What spin conditions add to a lower bound

Example 1: chloramine, in 6-31G

Chloramine (ClH₂N, SMILES NCl). Its nuclei are fixed at these points, in Å:
N 1.114 0.127 0
Cl −0.629 −0.008 0
H3 1.444 −0.372 0.823
H4 1.444 −0.372 −0.823
We keep 14 electrons in 20 localized RHF/6-31G orbitals, and freeze 12 core electrons. Filled in Hartree–Fock: 1 = sp(N), 2 = σ(N–Cl), 3 = σ(N–H3), 4 = σ(N–H4), 5 = s(Cl), 6 = pz(Cl), 7 = p(Cl). Empty: 8 = σ*(N–Cl), 9 = σ*(N–H3), 10 = σ*(N–H4). Outer (empty, and beyond the valence shells): 11–14 = s, px, py, pz on N; 15–18 = s, px, py, pz on Cl; 19 = s on H3; 20 = s on H4.

H is the Hamiltonian in these orbitals, defined by its integrals rounded to doubles, and E(singlet), E(triplet) and E(quintet) are its lowest energies at those spins, in this finite basis and not the continuum. Energies are in millihartree, measured from the Hartree–Fock energy, rounded to −514.99076 hartree. Hartree–Fock means the solution that our iterations reach, which need not be the lowest. Bounds are proved, rounding errors included, and other numbers are only computed. The bounds are rounded outwards, and the windows between them come from the printed numbers. A solve can stop short of its optimum, usually by under 0.1 millihartree, so two solves of the same program can differ slightly.

A lower bound L comes from a semidefinite program that writes H − L as a sum of squares, plus terms that vanish at this electron number and spin. The P, Q and G conditions supply the squares O†O in which O is a sum of terms a_p a_q (P), of terms a†_p a†_q (Q), or of terms a†_p a_q and a constant (G). The T2′ condition supplies (C + u)†(C + u) + (C + v)(C + v)†, whose three-body parts cancel. Here C is a sum of cubic terms a†_p a_q a_r, and u and v are sums of single annihilators. The T1 condition supplies C†C + CC† with C a sum of terms a_p a_q a_r. The dual program minimizes the energy over one- and two-electron density matrices that give the vanishing terms a zero mean and no allowed square a negative one. No real state need have these relaxed density matrices.

Upper bounds come from selected-CI trial states of up to about a million determinants. For each state we try two or more choices of orbitals and starting point, suggested by a rough solve at its spin with the part of T2′ defined below, and keep the most promising. The number in brackets after each upper bound is the state's second-order perturbation correction, which estimates how far the bound is from the truth, unless the search has missed a lower state. Where a second-order correction has too many terms to sum, we estimate it from a random sample of them. After the rough solve, each solve starts near the trial state's density matrices or from an earlier solution, so a relaxed value that hardly affects the lower bound can stay too close to the trial state's.

The vanishing terms have the form X Y, where Y annihilates the state and X is any one-electron operator or constant. Y = N̂ − N is always available. What else we may use depends on which state of total spin S we choose to describe.
- None of them. We average over a spin multiplet and say nothing of its S. The density matrices are then spin-symmetric, which makes the program small, but the bound holds for all spins at once.
- Singlet. We also use Y = S₊, S₋ and S_z, at no extra cost.
- S_z. We take a state with S_z = S and use Y = N̂↑ − N↑ and N̂↓ − N↓. That takes about three times as many variables, and the bound holds for every spin from S up.
- Mean of S². We average over the multiplet, and use Y = Ŝ² − S(S + 1) with a constant X, which keeps the program small.
- Highest weight. We take the state with S_z = S, and use Y = S₊ as well.
Below, T2′ means its doublet part, in which C has spin ½, for a singlet or an average, and otherwise its terms that change S_z by ½. All cubic conditions means T1 and the whole of T2′. Where the relaxed occupations differ greatly from the trial state's, either the search for a trial state has missed a lower state, or the conditions don't fix the occupations, as often happens when several states have similar energies.

To gauge the correlation, we look at some of the strongest pair excitations, which move both electrons of a filled orbital i to an empty one a. Each couples to Hartree–Fock by K = (ia|ia) and lies Δ above it, so mixing in that one alone changes the energy by Δ/2 − √(Δ²/4 + K²).
Pair excitations: σ(N–Cl) → σ*(N–Cl) has K = 159 and Δ = 1239, which give −20.1; σ(N–H4) → σ*(N–H4) has K = 170 and Δ = 1903, which give −15.1; sp(N) → outer py(N) has K = 106 and Δ = 2254, which give −5.0.

The singlet, with S(S + 1) = 0, has E(singlet) ≤ −176.07 (−0.21).
spin condition | squares | relaxed ⟨Ŝ²⟩ | E(singlet) ≥ | window
none | P, Q and G | 0.01 | −219.36 | 43.29
none | with T2′ | 0.00 | −177.27 | 1.20
none | with all cubic conditions | 0.00 | −177.27 | 1.20
singlet | P, Q and G | 0.00 | −218.96 | 42.89
singlet | with T2′ | 0.00 | −177.27 | 1.20
Some orbitals' occupations, with the singlet condition:
orbital | trial state | relaxed, with P, Q and G | relaxed, with T2′
sp(N) | 1.97 | 1.95 | 1.97
σ(N–Cl) | 1.95 | 1.94 | 1.95
σ(N–H3) | 1.97 | 1.97 | 1.97
σ*(N–Cl) | 0.06 | 0.08 | 0.06

The triplet, with S(S + 1) = 2, has E(triplet) ≤ −25.96 (−0.64).
spin condition | squares | relaxed ⟨Ŝ²⟩ | E(triplet) ≥ | window
S_z | P, Q and G | 2.01 | −73.19 | 47.23
S_z | with T2′ | 2.01 | −27.80 | 1.84
mean of S² | P, Q and G | 2.00 | −134.07 | 108.11
mean of S² | with T2′ | 2.00 | −58.93 | 32.97
mean of S² | with all cubic conditions | 2.00 | −52.47 | 26.51
highest weight | P, Q and G | 2.00 | −72.58 | 46.62
highest weight | with T2′ | 2.00 | −27.75 | 1.79
Some orbitals' occupations and spin densities n↑ − n↓, with the highest-weight condition:
orbital | trial state | relaxed, with P, Q and G | relaxed, with T2′
sp(N) | 1.39, 0.59 | 1.40, 0.56 | 1.39, 0.59
σ(N–Cl) | 1.94, 0.05 | 1.93, 0.04 | 1.94, 0.05
p(Cl) | 1.65, 0.34 | 1.63, 0.35 | 1.65, 0.34
σ*(N–Cl) | 0.93, 0.88 | 0.90, 0.84 | 0.93, 0.88
σ*(N–H3) | 0.05, 0.03 | 0.07, 0.04 | 0.05, 0.03
σ*(N–H4) | 0.05, 0.03 | 0.07, 0.04 | 0.05, 0.03

The quintet, with S(S + 1) = 6, has E(quintet) ≤ 295.75 (−0.70).
spin condition | squares | relaxed ⟨Ŝ²⟩ | E(quintet) ≥ | window
S_z | P, Q and G | 6.02 | 246.73 | 49.02
S_z | with T2′ | 6.01 | 293.43 | 2.32
mean of S² | P, Q and G | 6.00 | 127.46 | 168.29
mean of S² | with T2′ | 6.00 | 225.00 | 70.75
mean of S² | with all cubic conditions | 6.00 | 237.73 | 58.02
highest weight | P, Q and G | 6.00 | 247.41 | 48.34
highest weight | with T2′ | 6.00 | 293.48 | 2.27
Some orbitals' occupations and spin densities n↑ − n↓, with the highest-weight condition:
orbital | trial state | relaxed, with P, Q and G | relaxed, with T2′
sp(N) | 1.15, 0.83 | 1.18, 0.79 | 1.16, 0.82
pz(Cl) | 1.08, 0.91 | 1.15, 0.83 | 1.09, 0.90
p(Cl) | 1.90, 0.09 | 1.83, 0.15 | 1.90, 0.09
σ*(N–Cl) | 1.00, 0.94 | 0.99, 0.93 | 1.00, 0.94
σ*(N–H3) | 0.39, 0.37 | 0.40, 0.37 | 0.39, 0.37
σ*(N–H4) | 0.40, 0.38 | 0.40, 0.37 | 0.40, 0.38
outer s(H3) | 0.10, 0.10 | 0.11, 0.10 | 0.10, 0.10
outer s(H4) | 0.11, 0.10 | 0.11, 0.10 | 0.11, 0.11

The best bounds in each spin's table give 148.32 ≤ E(triplet) − E(singlet) ≤ 151.31 and 319.44 ≤ E(quintet) − E(triplet) ≤ 323.50. So the singlet is the lowest of these. The triplet's bound with the S_z condition, −27.80, covers every higher spin too, so the ground state of H is a singlet.

Example 2: methylhydrazine with its C–N2 bond stretched to 1.85 Å, in the valence orbitals of 6-31G

The definitions and methods carry over from above, with every symbol now referring to this example.

Methylhydrazine (CH₆N₂, SMILES CNN, with its heavy atoms numbered from the left), with its C–N2 bond stretched from 1.45 to 1.85 Å. Its nuclei are fixed at these points, in Å:
C −0.039 0.389 −1.385
N2 0.154 −0.643 0.139
N3 −0.02 0.064 1.354
H4 0.756 1.137 −1.403
H5 −1.008 0.909 −1.442
H6 0.068 −0.254 −2.256
H7 −0.523 −1.402 0.137
H8 −0.818 0.708 1.313
H9 0.817 0.618 1.517
We keep 20 electrons in 18 localized RHF/6-31G valence orbitals, freeze 6 core electrons and leave out everything beyond the span of the intrinsic atomic orbitals (built on a minimal ANO-RCC basis). Filled in Hartree–Fock: 1 = σ(C–N2), 2 = σ(C–H4), 3 = σ(C–H5), 4 = σ(C–H6), 5 = sp(N2), 6 = σ(N2–N3), 7 = σ(N2–H7), 8 = sp(N3), 9 = σ(N3–H8), 10 = σ(N3–H9). Empty: 11 = σ*(C–N2), 12 = σ*(C–H4), 13 = σ*(C–H5), 14 = σ*(C–H6), 15 = σ*(N2–N3), 16 = σ*(N2–H7), 17 = σ*(N3–H8), 18 = σ*(N3–H9).

Energies are in millihartree, measured from the Hartree–Fock energy, rounded to −150.07902 hartree.

Pair excitations: σ(C–N2) → σ*(C–N2) has K = 171 and Δ = 997, which give −28.5; σ(N2–N3) → σ*(N2–N3) has K = 190 and Δ = 1867, which give −19.1; σ(N3–H8) → σ*(N3–H8) has K = 173 and Δ = 1857, which give −16.0.

The singlet, with S(S + 1) = 0, has E(singlet) ≤ −211.48 (−0.11).
spin condition | squares | relaxed ⟨Ŝ²⟩ | E(singlet) ≥ | window
none | P, Q and G | 0.02 | −270.58 | 59.10
none | with T2′ | 0.00 | −213.13 | 1.65
none | with all cubic conditions | 0.00 | −213.13 | 1.65
singlet | P, Q and G | 0.00 | −270.31 | 58.83
singlet | with T2′ | 0.00 | −213.13 | 1.65
Some orbitals' occupations, with the singlet condition:
orbital | trial state | relaxed, with P, Q and G | relaxed, with T2′
σ(C–N2) | 1.93 | 1.92 | 1.93
σ(N2–N3) | 1.97 | 1.96 | 1.97
σ*(C–N2) | 0.08 | 0.11 | 0.08
σ*(N2–N3) | 0.04 | 0.05 | 0.04

The triplet, with S(S + 1) = 2, has E(triplet) ≤ −11.01 (−0.23).
spin condition | squares | relaxed ⟨Ŝ²⟩ | E(triplet) ≥ | window
S_z | P, Q and G | 2.02 | −67.13 | 56.12
S_z | with T2′ | 2.00 | −12.72 | 1.71
mean of S² | P, Q and G | 2.00 | −214.03 | 203.02
mean of S² | with T2′ | 2.00 | −112.51 | 101.50
mean of S² | with all cubic conditions | 2.00 | −111.05 | 100.04
highest weight | P, Q and G | 2.00 | −66.49 | 55.48
highest weight | with T2′ | 2.00 | −12.69 | 1.68
Some orbitals' occupations and spin densities n↑ − n↓, with the highest-weight condition:
orbital | trial state | relaxed, with P, Q and G | relaxed, with T2′
σ(C–N2) | 1.57, 0.42 | 1.60, 0.38 | 1.57, 0.42
sp(N2) | 1.52, 0.47 | 1.54, 0.44 | 1.53, 0.46
sp(N3) | 1.91, 0.09 | 1.87, 0.12 | 1.90, 0.09
σ(N3–H8) | 1.95, 0.02 | 1.94, 0.03 | 1.95, 0.02
σ*(C–N2) | 0.98, 0.93 | 0.95, 0.90 | 0.98, 0.93
σ*(N2–N3) | 0.05, 0.01 | 0.09, 0.04 | 0.05, 0.02

The quintet, with S(S + 1) = 6, has E(quintet) ≤ 365.90 (−0.47).
spin condition | squares | relaxed ⟨Ŝ²⟩ | E(quintet) ≥ | window
S_z | P, Q and G | 6.03 | 312.78 | 53.12
S_z | with T2′ | 6.01 | 363.77 | 2.13
mean of S² | P, Q and G | 6.00 | −38.95 | 404.85
mean of S² | with T2′ | 6.00 | 112.79 | 253.11
mean of S² | with all cubic conditions | 6.00 | 114.87 | 251.03
highest weight | P, Q and G | 6.00 | 313.40 | 52.50
highest weight | with T2′ | 6.00 | 363.82 | 2.08
Some orbitals' occupations and spin densities n↑ − n↓, with the highest-weight condition:
orbital | trial state | relaxed, with P, Q and G | relaxed, with T2′
σ(C–N2) | 1.61, 0.39 | 1.61, 0.38 | 1.61, 0.39
sp(N2) | 1.18, 0.81 | 1.20, 0.79 | 1.18, 0.81
σ(N2–N3) | 1.90, 0.10 | 1.90, 0.09 | 1.90, 0.10
sp(N3) | 1.38, 0.62 | 1.38, 0.61 | 1.38, 0.62
σ*(C–N2) | 0.98, 0.95 | 0.96, 0.92 | 0.97, 0.95
σ*(N2–N3) | 0.91, 0.88 | 0.83, 0.79 | 0.91, 0.88
σ*(N3–H8) | 0.10, 0.07 | 0.15, 0.12 | 0.10, 0.08
σ*(N3–H9) | 0.06, 0.03 | 0.10, 0.07 | 0.06, 0.03

The best bounds in each spin's table give 198.79 ≤ E(triplet) − E(singlet) ≤ 202.12 and 374.83 ≤ E(quintet) − E(triplet) ≤ 378.59. So the singlet is the lowest of these. The triplet's bound with the S_z condition, −12.72, covers every higher spin too, so the ground state of H is a singlet.

Example 3: the molecule H₃PSi (SMILES [SiH2]=P), in 6-31G

The definitions and methods carry over from above, with every symbol now referring to this example.

The molecule H₃PSi (SMILES [SiH2]=P). Its nuclei are fixed at these points, in Å:
Si 0.011 −0.994 0
P −0.091 1.091 0
H3 1.132 −1.932 0
H4 −1.208 −1.794 0
H5 1.29 1.281 0
We keep 12 electrons in 22 localized RHF/6-31G orbitals, and freeze 20 core electrons. Filled in Hartree–Fock: 1 = σ(Si–P), 2 = πz(Si–P), 3 = σ(Si–H3), 4 = σ(Si–H4), 5 = sp(P), 6 = σ(P–H5). Empty: 7 = σ*(Si–P), 8 = πz*(Si–P), 9 = σ*(Si–H3), 10 = σ*(Si–H4), 11 = σ*(P–H5). Outer (empty, and beyond the valence shells): 12–15 = s, px, py, pz on Si; 16–19 = s, px, py, pz on P; 20 = s on H3; 21 = s on H4; 22 = s on H5.

Energies are in millihartree, measured from the Hartree–Fock energy, rounded to −631.25489 hartree.

Pair excitations: πz(Si–P) → πz*(Si–P) has K = 88 and Δ = 343, which give −21.3; σ(P–H5) → σ*(P–H5) has K = 133 and Δ = 1303, which give −13.4; σ(Si–H4) → σ*(Si–H4) has K = 126 and Δ = 1278, which give −12.3.

The singlet, with S(S + 1) = 0, has E(singlet) ≤ −150.25 (−0.32).
spin condition | squares | relaxed ⟨Ŝ²⟩ | E(singlet) ≥ | window
none | P, Q and G | 0.02 | −199.40 | 49.15
none | with T2′ | 0.00 | −152.10 | 1.85
none | with all cubic conditions | 0.00 | −152.10 | 1.85
singlet | P, Q and G | 0.00 | −199.02 | 48.77
singlet | with T2′ | 0.00 | −152.10 | 1.85
Some orbitals' occupations, with the singlet condition:
orbital | trial state | relaxed, with P, Q and G | relaxed, with T2′
πz(Si–P) | 1.87 | 1.84 | 1.87
sp(P) | 1.97 | 1.94 | 1.97
σ*(Si–P) | 0.04 | 0.05 | 0.04
πz*(Si–P) | 0.12 | 0.15 | 0.12

The triplet, with S(S + 1) = 2, has E(triplet) ≤ −64.39 (−0.29).
spin condition | squares | relaxed ⟨Ŝ²⟩ | E(triplet) ≥ | window
S_z | P, Q and G | 2.01 | −106.15 | 41.76
S_z | with T2′ | 2.00 | −65.76 | 1.37
mean of S² | P, Q and G | 2.00 | −150.11 | 85.72
mean of S² | with T2′ | 2.00 | −85.18 | 20.79
mean of S² | with all cubic conditions | 2.00 | −83.88 | 19.49
highest weight | P, Q and G | 2.00 | −105.57 | 41.18
highest weight | with T2′ | 2.00 | −65.74 | 1.35
Some orbitals' occupations and spin densities n↑ − n↓, with the highest-weight condition:
orbital | trial state | relaxed, with P, Q and G | relaxed, with T2′
σ(Si–P) | 1.96, 0.01 | 1.94, 0.02 | 1.96, 0.01
πz(Si–P) | 1.00, 0.98 | 1.04, 0.93 | 1.00, 0.98
σ(Si–H3) | 1.96, 0.00 | 1.95, 0.00 | 1.96, 0.00
sp(P) | 1.97, 0.00 | 1.92, 0.04 | 1.97, 0.00
σ*(Si–P) | 0.04, 0.01 | 0.06, 0.02 | 0.04, 0.01
πz*(Si–P) | 0.98, 0.96 | 0.95, 0.93 | 0.98, 0.96

The quintet, with S(S + 1) = 6, has E(quintet) ≤ 149.51 (−0.69).
spin condition | squares | relaxed ⟨Ŝ²⟩ | E(quintet) ≥ | window
S_z | P, Q and G | 6.02 | 108.01 | 41.50
S_z | with T2′ | 6.01 | 147.46 | 2.05
mean of S² | P, Q and G | 6.00 | 7.22 | 142.29
mean of S² | with T2′ | 6.00 | 84.36 | 65.15
mean of S² | with all cubic conditions | 6.00 | 86.54 | 62.97
highest weight | P, Q and G | 6.00 | 108.43 | 41.08
highest weight | with T2′ | 6.00 | 147.54 | 1.97
Some orbitals' occupations and spin densities n↑ − n↓, with the highest-weight condition:
orbital | trial state | relaxed, with P, Q and G | relaxed, with T2′
σ(Si–P) | 1.73, 0.25 | 1.74, 0.23 | 1.73, 0.25
πz(Si–P) | 0.99, 0.98 | 1.01, 0.96 | 0.99, 0.98
σ(Si–H3) | 1.88, 0.09 | 1.84, 0.13 | 1.88, 0.09
sp(P) | 1.35, 0.63 | 1.38, 0.59 | 1.35, 0.63
σ*(Si–P) | 0.70, 0.67 | 0.63, 0.60 | 0.70, 0.67
πz*(Si–P) | 0.98, 0.98 | 0.98, 0.96 | 0.98, 0.98
σ*(Si–H3) | 0.18, 0.15 | 0.19, 0.16 | 0.18, 0.15
σ*(P–H5) | 0.08, 0.06 | 0.14, 0.10 | 0.09, 0.06

The best bounds in each spin's table give 84.51 ≤ E(triplet) − E(singlet) ≤ 87.71 and 211.93 ≤ E(quintet) − E(triplet) ≤ 215.25. So the singlet is the lowest of these. The triplet's bound with the S_z condition, −65.76, covers every higher spin too, so the ground state of H is a singlet.

Example 4: 1,4-pentadiene with its C3–C4 bond stretched to 2.25 Å, in the valence orbitals of 6-31G

The definitions and methods carry over from above, with every symbol now referring to this example.

1,4-pentadiene (C₅H₈, SMILES C=CCC=C, with its heavy atoms numbered from the left), with its C3–C4 bond stretched from 1.50 to 2.25 Å. Its nuclei are fixed at these points, in Å:
C1 −0.059 −0.555 −2.398
C2 −0.093 0.385 −1.474
C3 0.806 0.426 −0.275
C4 −0.408 0.38 1.619
C5 −0.306 −0.552 2.546
H6 −0.727 −0.551 −3.243
H7 0.645 −1.37 −2.353
H8 −0.812 1.191 −1.539
H9 1.504 −0.412 −0.297
H10 1.38 1.36 −0.3
H11 −1.12 1.187 1.73
H12 0.393 −1.368 2.456
H13 −0.911 −0.54 3.437
We keep 28 electrons in 28 localized RHF/6-31G valence orbitals, freeze 10 core electrons and leave out everything beyond the span of the intrinsic atomic orbitals (built on a minimal ANO-RCC basis). Filled in Hartree–Fock: 1 = σ(C1–C2), 2 = π(C1–C2), 3 = σ(C1–H6), 4 = σ(C1–H7), 5 = σ(C2–C3), 6 = σ(C2–H8), 7 = σ(C3–C4), 8 = σ(C3–H9), 9 = σ(C3–H10), 10 = σ(C4–C5), 11 = π(C4–C5), 12 = σ(C4–H11), 13 = σ(C5–H12), 14 = σ(C5–H13). Empty: 15 = σ*(C1–C2), 16 = π*(C1–C2), 17 = σ*(C1–H6), 18 = σ*(C1–H7), 19 = σ*(C2–C3), 20 = σ*(C2–H8), 21 = σ*(C3–C4), 22 = σ*(C3–H9), 23 = σ*(C3–H10), 24 = σ*(C4–C5), 25 = π*(C4–C5), 26 = σ*(C4–H11), 27 = σ*(C5–H12), 28 = σ*(C5–H13).

Energies are in millihartree, measured from the Hartree–Fock energy, rounded to −193.76314 hartree.

Pair excitations: σ(C3–C4) → σ*(C3–C4) has K = 156 and Δ = 685, which give −33.9; π(C4–C5) → π*(C4–C5) has K = 141 and Δ = 641, which give −29.6; π(C1–C2) → π*(C1–C2) has K = 137 and Δ = 681, which give −26.5.

The singlet, with S(S + 1) = 0, has E(singlet) ≤ −367.35 (−2.4).
spin condition | squares | relaxed ⟨Ŝ²⟩ | E(singlet) ≥ | window
none | P, Q and G | 0.03 | −497.95 | 130.60
none | with T2′ | 0.00 | −373.78 | 6.43
none | with all cubic conditions | 0.00 | −373.78 | 6.43
singlet | P, Q and G | 0.00 | −497.87 | 130.52
singlet | with T2′ | 0.00 | −373.78 | 6.43
Some orbitals' occupations, with the singlet condition:
orbital | trial state | relaxed, with P, Q and G | relaxed, with T2′
π(C1–C2) | 1.92 | 1.89 | 1.92
σ(C3–C4) | 1.88 | 1.86 | 1.88
π(C4–C5) | 1.92 | 1.89 | 1.91
σ*(C3–C4) | 0.12 | 0.16 | 0.13

The triplet, with S(S + 1) = 2, has E(triplet) ≤ −230.16 (−4.5).
spin condition | squares | relaxed ⟨Ŝ²⟩ | E(triplet) ≥ | window
S_z | P, Q and G | 2.02 | −363.81 | 133.65
S_z | with T2′ | 2.02 | −239.34 | 9.18
mean of S² | P, Q and G | 2.00 | −471.75 | 241.59
mean of S² | with T2′ | 2.00 | −320.42 | 90.26
mean of S² | with all cubic conditions | 2.00 | −319.28 | 89.12
highest weight | P, Q and G | 2.00 | −363.56 | 133.40
highest weight | with T2′ | 2.00 | −239.25 | 9.09
Some orbitals' occupations and spin densities n↑ − n↓, with the highest-weight condition:
orbital | trial state | relaxed, with P, Q and G | relaxed, with T2′
π(C1–C2) | 1.81, 0.12 | 1.71, 0.22 | 1.79, 0.14
σ(C3–C4) | 1.17, 0.80 | 1.35, 0.60 | 1.20, 0.77
π(C4–C5) | 1.89, 0.03 | 1.79, 0.12 | 1.88, 0.04
π*(C1–C2) | 0.18, 0.11 | 0.26, 0.19 | 0.20, 0.13
σ*(C3–C4) | 0.85, 0.82 | 0.71, 0.66 | 0.83, 0.79
π*(C4–C5) | 0.11, 0.03 | 0.20, 0.11 | 0.12, 0.04

The quintet, with S(S + 1) = 6, has E(quintet) ≤ −38.20 (−3.5).
spin condition | squares | relaxed ⟨Ŝ²⟩ | E(quintet) ≥ | window
S_z | P, Q and G | 6.02 | −155.87 | 117.67
S_z | with T2′ | 6.01 | −45.69 | 7.49
mean of S² | P, Q and G | 6.00 | −381.48 | 343.28
mean of S² | with T2′ | 6.00 | −175.43 | 137.23
mean of S² | with all cubic conditions | 6.00 | −172.50 | 134.30
highest weight | P, Q and G | 6.00 | −155.54 | 117.34
highest weight | with T2′ | 6.00 | −45.65 | 7.45
Some orbitals' occupations and spin densities n↑ − n↓, with the highest-weight condition:
orbital | trial state | relaxed, with P, Q and G | relaxed, with T2′
π(C1–C2) | 1.82, 0.11 | 1.61, 0.33 | 1.80, 0.13
σ(C3–C4) | 1.13, 0.85 | 1.23, 0.74 | 1.15, 0.83
σ(C3–H10) | 1.97, 0.01 | 1.95, 0.01 | 1.97, 0.01
π(C4–C5) | 1.01, 0.99 | 1.13, 0.85 | 1.01, 0.98
σ(C5–H13) | 1.97, 0.02 | 1.95, 0.02 | 1.96, 0.02
π*(C1–C2) | 0.17, 0.10 | 0.38, 0.31 | 0.19, 0.12
σ*(C3–C4) | 0.88, 0.85 | 0.81, 0.77 | 0.86, 0.83
π*(C4–C5) | 0.99, 0.99 | 0.87, 0.85 | 0.99, 0.98

The best bounds in each spin's table give 128.10 ≤ E(triplet) − E(singlet) ≤ 143.62 and 184.51 ≤ E(quintet) − E(triplet) ≤ 201.05. So the singlet is the lowest of these. The triplet's bound with the S_z condition, −239.34, covers every higher spin too, so the ground state of H is a singlet.